Shooting with a truncated series for a quadratic-plus-quartic potential in three dimensions

(a) A particle in three dimensions has H = −∇² + V with V = r⁴ + r²/4 (ħ²/2m = 1). E₀ is its lowest energy with angular momentum ℓ = 2. Enclose E₀ with a few terms of a Taylor series.
(b) As in (a), with V = r⁴ + 2r².

Bounds are rounded outwards (lower ones down, upper ones up). Gaps and percentages come from the rounded numbers as printed.

(a) Writing ψ = r²Yf(r), with Y a spherical harmonic, makes f a radial function in 7 dimensions, with ∇²f = f″ + 6f′/r and weight r⁶.

Solve (H − E)Pφ = 0 by a series P = Σcₙrⁿ with c₀ = 1, and cut it off, leaving (H − E)Pφ = Rφ. If P > 0 and R ≥ 0, Barta's inequality gives E₀ ≥ E. If R ≤ 0 up to a first zero of P, then Pφ cut off there is a trial state, and E₀ ≤ E.

With E = 10 and φ = e^(−5r²/4), n(n + 5)cₙ = (5n − 5/2)cₙ₋₂ − 6cₙ₋₄ + cₙ₋₆. So c₂ = (15/2)/14 = 15/28 and c₄ = (75/8 − 6)/36 = 3/32. Stopping there,
  P = 3r⁴/32 + 15r²/28 + 1 > 0
  R = 3r⁸/32 − 3r⁶/112 + 163r⁴/448 = (3/32)r⁴(r² − 1/7)² + 1135r⁴/3136 ≥ 0
so E₀ ≥ 10.

With E = 21/2 and φ = e^(−5r²/4), n(n + 5)cₙ = (5n − 3)cₙ₋₂ − 6cₙ₋₄ + cₙ₋₆. So c₂ = 7/14 = 1/2, c₄ = (17/2 − 6)/36 = 5/72, c₆ = (15/8 − 3 + 1)/66 = −1/528 and c₈ = (−37/528 − 5/12 + 1/2)/104 = 7/54912. Stopping there,
  P = 7r⁸/54912 − r⁶/528 + 5r⁴/72 + r²/2 + 1 = (7/54912)r⁴(r² − 52/7)² + 173r⁴/2772 + r²/2 + 1 > 0
  R = 7r¹²/54912 − 73r¹⁰/27456 + 14299r⁸/164736 = (7/54912)r⁸(r² − 73/7)² + 3823r⁸/52416 ≥ 0
so E₀ ≥ 21/2 = 10.5.

With E = 23/2 and φ = e^(−5r²/4), n(n + 5)cₙ = (5n − 4)cₙ₋₂ − 6cₙ₋₄ + cₙ₋₆. So c₂ = 6/14 = 3/7, c₄ = (48/7 − 6)/36 = 1/42 and c₆ = (13/21 − 18/7 + 1)/66 = −10/693. Stopping there,
  P(3) = 1 + 27/7 + 27/14 − 810/77 < 0
  −R = 10r¹⁰/693 − 17r⁸/154 + 18r⁶/77 = (10/693)r⁶(r² − 153/40)² + 279r⁶/12320 ≥ 0 up to r = 3
so E₀ ≤ 23/2 = 11.5.

So 10.50 ≤ E₀ ≤ 11.50, a gap of 8.9% of the height above the bottom of the well. Numerically (uncertified) E₀ ≈ 11.265. On the same scale the lower bounds 10.00 and 10.50 miss it by 11% and 6.8%, and the upper by 2.1%.

(b) With E = 41/3 and φ = e^(−3r²/2), n(n + 5)cₙ = (6n − 14/3)cₙ₋₂ − 7cₙ₋₄ + cₙ₋₆. So c₂ = (22/3)/14 = 11/21 and c₄ = (638/63 − 7)/36 = 197/2268. Stopping there,
  P = 197r⁴/2268 + 11r²/21 + 1 > 0
  R = 197r⁸/2268 − 191r⁶/2268 + 187r⁴/3402 = (197/2268)r⁴(r² − 191/394)² + 26467r⁴/765936 ≥ 0
so E₀ ≥ 41/3 > 13.66.

With E = 15 and φ = e^(−5r²/4), n(n + 5)cₙ = (5n − 15/2)cₙ₋₂ − (17/4)cₙ₋₄ + cₙ₋₆. So c₂ = (5/2)/14 = 5/28 and c₄ = (125/56 − 17/4)/36 = −113/2016. Stopping there,
  P(3) = 1 + 45/28 − 1017/224 < 0
  −R = 113r⁸/2016 − 3361r⁶/8064 + 457r⁴/448 = (113/2016)r⁴(r² − 4)² + 85r⁶/2688 + 71r⁴/576 ≥ 0 up to r = 3
so E₀ ≤ 15.

So 13.66 ≤ E₀ ≤ 15.00, a gap of 9.6% of the height above the bottom of the well. Numerically (uncertified) E₀ ≈ 14.010. On the same scale the lower bound misses it by 2.5%, and the upper by 7.1%.